A Bose mixture of 6 + 3 particles with masses 1 and 5

In the 3D continuum (ħ = 1), 6 bosons A of mass 1 and 3 bosons B of mass 5 attract through −g/r, with g = 1 for AA, 1 for BB and 4 for AB. Bound the lowest energy E at zero total momentum.

Final and intermediate bounds are rounded outwards (lower ones down, upper ones up). Gaps come from the printed bounds.

1. Sharing the kinetic energy. Give like pairs k = (pᵢ − pⱼ)/2, and unlike ones, with i in A, k = xpᵢ − ypⱼ, where x + y = 1. Each k is conjugate to its pair's separation, so if the kinetic energy is Σ ak², H is a sum of hydrogen atoms, each at least −g²/(4a). Let S and S′ be each species' sum of p², and ±Q its total momentum. Then Σ k² is (6S − Q²)/4 over AA, (3S′ − Q²)/4 over BB, and 3x²S + 6y²S′ + 2xyQ² over AB. Matching the kinetic energy fixes the three a. The best x below comes from a scan.
x = 5/6: (2/21)(6S − Q²)/4 + (2/21)(3S′ − Q²)/4 + (6/35)(25S/12 + S′/6 + 5Q²/18) = S/2 + S′/10,
so E ≥ −(15·1²/(2/21) + 3·1²/(2/21) + 18·4²/(6/35))/4 = −1869/4 ≥ −467.3.
x = 0.85: (622/7935)(6S − Q²)/4 + (806/7935)(3S′ − Q²)/4 + (280/1587)(2.1675S + 0.135S′ + 0.255Q²) = S/2 + S′/10,
so E ≥ −(15·1²/(622/7935) + 3·1²/(806/7935) + 18·4²/(280/1587))/4 ≥ −463.4.

2. Local energy. For ψ > 0, E is at least the least Hψ/ψ (Barta). Take a product of e^(−cr) over pairs, with c = μg and μ the reduced mass. Every 1/r cancels, each pair leaves −c²/(2μ), and each angle leaves −w cos θ, with w the product of the corner's two c over its mass. Maximize each triangle's three angles together. With unit vectors eᵢ along the opposite sides, taken round the triangle, Σ wᵢ cos θᵢ = w₁w₂w₃(Σ 1/wᵢ² − |Σ eᵢ/wᵢ|²)/2. Drop the square, unless one 1/w outweighs the other two: then the maximum is on a line, the two larger w less the smallest. Here c = 1/2 for AA, 5/2 for BB and 10/3 for AB, and the pairs leave −15·(1/4) − 3·(5/4) − 18·(20/3) = −255/2.
20 triangles AAA: w = 1/4, 1/4, 1/4 give at most 3·(1/4)/2 = 0.375
45 triangles AAB: w = 5/3, 5/3, 20/9 give at most ((20/9)·(5/3)/(5/3) + (20/9)·(5/3)/(5/3) + (5/3)·(5/3)/(20/9))/2 ≤ 2.848
18 triangles ABB: w = 100/9, 5/3, 5/3 give at most ((100/9)·(5/3)/(5/3) + (100/9)·(5/3)/(5/3) + (5/3)·(5/3)/(100/9))/2 ≤ 11.24
One triangle BBB: w = 5/4, 5/4, 5/4 give at most 3·(5/4)/2 = 1.875
So E ≥ −255/2 − 20·0.375 − 45·2.848 − 18·11.24 − 1.875 ≥ −467.4.

3. Product states. Any state bounds E from above, by −V²/(4T) after the best dilation, where V is its attraction and T its kinetic energy less the centre of mass's. N particles of mass m add N(1/m − 1/21)⟨p²⟩/2 to T. Clouds from e^(−ar) and e^(−br) have ⟨1/r₁₂⟩ = ab(a² + 3ab + b²)/(a + b)³, which is 5a/8 at a = b. For e^(−ar²/2) and e^(−br²/2) it's 2√(ab/(π(a + b))). T is 20/7 of an A's ⟨p²⟩ plus 8/35 of a B's.
With A in e^(−7r) and B in e^(−15r), T = (20/7)·49 + (8/35)·225 = 1340/7 and V = 15·5·7/8 + 3·5·15/8 + 72·7·15·(7² + 3·7·15 + 15²)/22³ ≥ 511.93. So E ≤ −511.93²/(4·(1340/7)) ≤ −342.2.
With A in e^(−3r²/2) and B in e^(−11r²/2), T = 1.5·((20/7)·3 + (8/35)·11) = 582/35 and V = (2/√π)(15·√(3/2) + 3·√(11/2) + 72·√(33/14)) ≥ 153.40. So E ≤ −153.40²/(4·(582/35)) ≤ −353.7.

Result: −463.4 ≤ E ≤ −353.7. Relative to the trial state's total binding, 353.7, the gaps are 32.1% (shared kinetic energy at x = 5/6), 31.0% (shared kinetic energy at x = 0.85) and 32.1% (local energy). Alone, each species' energy is at least −N²(N − 1)mg²/16 (Hall–Post), or −45/4 − 45/8 in all, so mixing gains at least 336.8.

Second case. 6 bosons A of mass 1 and 3 bosons B of mass 5 attract through −g/r, with g = 4 for AA, 1 for BB and 2 for AB.

1. Sharing the kinetic energy.
x = 5/6: (2/21)(6S − Q²)/4 + (2/21)(3S′ − Q²)/4 + (6/35)(25S/12 + S′/6 + 5Q²/18) = S/2 + S′/10,
so E ≥ −(15·4²/(2/21) + 3·1²/(2/21) + 18·2²/(6/35))/4 = −5943/8 ≥ −742.9.
x = 0.68: (3422/16335)(6S − Q²)/4 + (386/16335)(3S′ − Q²)/4 + (875/6534)(1.3872S + 0.6144S′ + 0.4352Q²) = S/2 + S′/10,
so E ≥ −(15·4²/(3422/16335) + 3·1²/(386/16335) + 18·2²/(875/6534))/4 ≥ −452.6.

2. Local energy. Here c = 2 for AA, 5/2 for BB and 5/3 for AB, and the pairs leave −15·4 − 3·(5/4) − 18·(5/3) = −375/4.
20 triangles AAA: w = 4, 4, 4 give at most 3·4/2 = 6
45 triangles AAB: w = 10/3, 10/3, 5/9 give at most 10/3 + 10/3 − 5/9 ≤ 6.112
18 triangles ABB: w = 25/9, 5/6, 5/6 give at most ((25/9)·(5/6)/(5/6) + (25/9)·(5/6)/(5/6) + (5/6)·(5/6)/(25/9))/2 ≤ 2.903
One triangle BBB: w = 5/4, 5/4, 5/4 give at most 3·(5/4)/2 = 1.875
So E ≥ −375/4 − 20·6 − 45·6.112 − 18·2.903 − 1.875 ≥ −543.0.

3. Product states. T is 20/7 of an A's ⟨p²⟩ plus 8/35 of a B's.
With A in e^(−3r) and B in e^(−5r), T = (20/7)·9 + (8/35)·25 = 220/7 and V = 60·5·3/8 + 3·5·5/8 + 36·3·5·(3² + 3·3·5 + 5²)/8³ ≥ 205.19. So E ≤ −205.19²/(4·(220/7)) ≤ −334.9.
With A in e^(−3r²/2) and B in e^(−7r²/2), T = 1.5·((20/7)·3 + (8/35)·7) = 534/35 and V = (2/√π)(60·√(3/2) + 3·√(7/2) + 36·√2.1) ≥ 148.11. So E ≤ −148.11²/(4·(534/35)) ≤ −359.4.

Result: −452.6 ≤ E ≤ −359.4. Relative to the trial state's total binding, 359.4, the gaps are 107% (shared kinetic energy at x = 5/6), 25.9% (shared kinetic energy at x = 0.68) and 51.1% (local energy). Alone, each species' energy is at least −N²(N − 1)mg²/16 (Hall–Post), or −180 − 45/8 in all, so mixing gains at least 173.7.

Third case. 6 bosons A of mass 1 and 3 bosons B of mass 5 attract through −g/r, with g = 1 for AA, 3 for BB and 1 for AB.

1. Sharing the kinetic energy.
x = 5/6: (2/21)(6S − Q²)/4 + (2/21)(3S′ − Q²)/4 + (6/35)(25S/12 + S′/6 + 5Q²/18) = S/2 + S′/10,
so E ≥ −(15·1²/(2/21) + 3·3²/(2/21) + 18·1²/(6/35))/4 = −136.5.

2. Local energy. Here c = 1/2 for AA, 15/2 for BB and 5/6 for AB, and the pairs leave −15·(1/4) − 3·(45/4) − 18·(5/12) = −45.
20 triangles AAA: w = 1/4, 1/4, 1/4 give at most 3·(1/4)/2 = 0.375
45 triangles AAB: w = 5/12, 5/12, 5/36 give at most 5/12 + 5/12 − 5/36 ≤ 0.6945
18 triangles ABB: w = 25/36, 5/4, 5/4 give at most ((5/4)·(5/4)/(25/36) + (5/4)·(25/36)/(5/4) + (5/4)·(25/36)/(5/4))/2 ≤ 1.820
One triangle BBB: w = 45/4, 45/4, 45/4 give at most 3·(45/4)/2 ≤ 16.88
So E ≥ −45 − 20·0.375 − 45·0.6945 − 18·1.820 − 16.88 ≥ −133.4.

3. Product states. T is 20/7 of an A's ⟨p²⟩ plus 8/35 of a B's.
With A in e^(−3r) and B in e^(−10r), T = (20/7)·9 + (8/35)·100 = 340/7 and V = 15·5·3/8 + 9·5·10/8 + 18·3·10·(3² + 3·3·10 + 10²)/13³ ≥ 133.28. So E ≤ −133.28²/(4·(340/7)) ≤ −91.4.
With A in e^(−r²/2) and B in e^(−11r²/2), T = 1.5·(20/7 + (8/35)·11) = 282/35 and V = (2/√π)(15·√(1/2) + 9·√(11/2) + 18·√(11/12)) ≥ 55.230. So E ≤ −55.230²/(4·(282/35)) ≤ −94.6.

Result: −133.4 ≤ E ≤ −94.6. Relative to the trial state's total binding, 94.6, the gaps are 44.3% (shared kinetic energy at x = 5/6) and 41.0% (local energy). Alone, each species' energy is at least −N²(N − 1)mg²/16 (Hall–Post), or −45/4 − 405/8 in all, so mixing gains at least 32.7.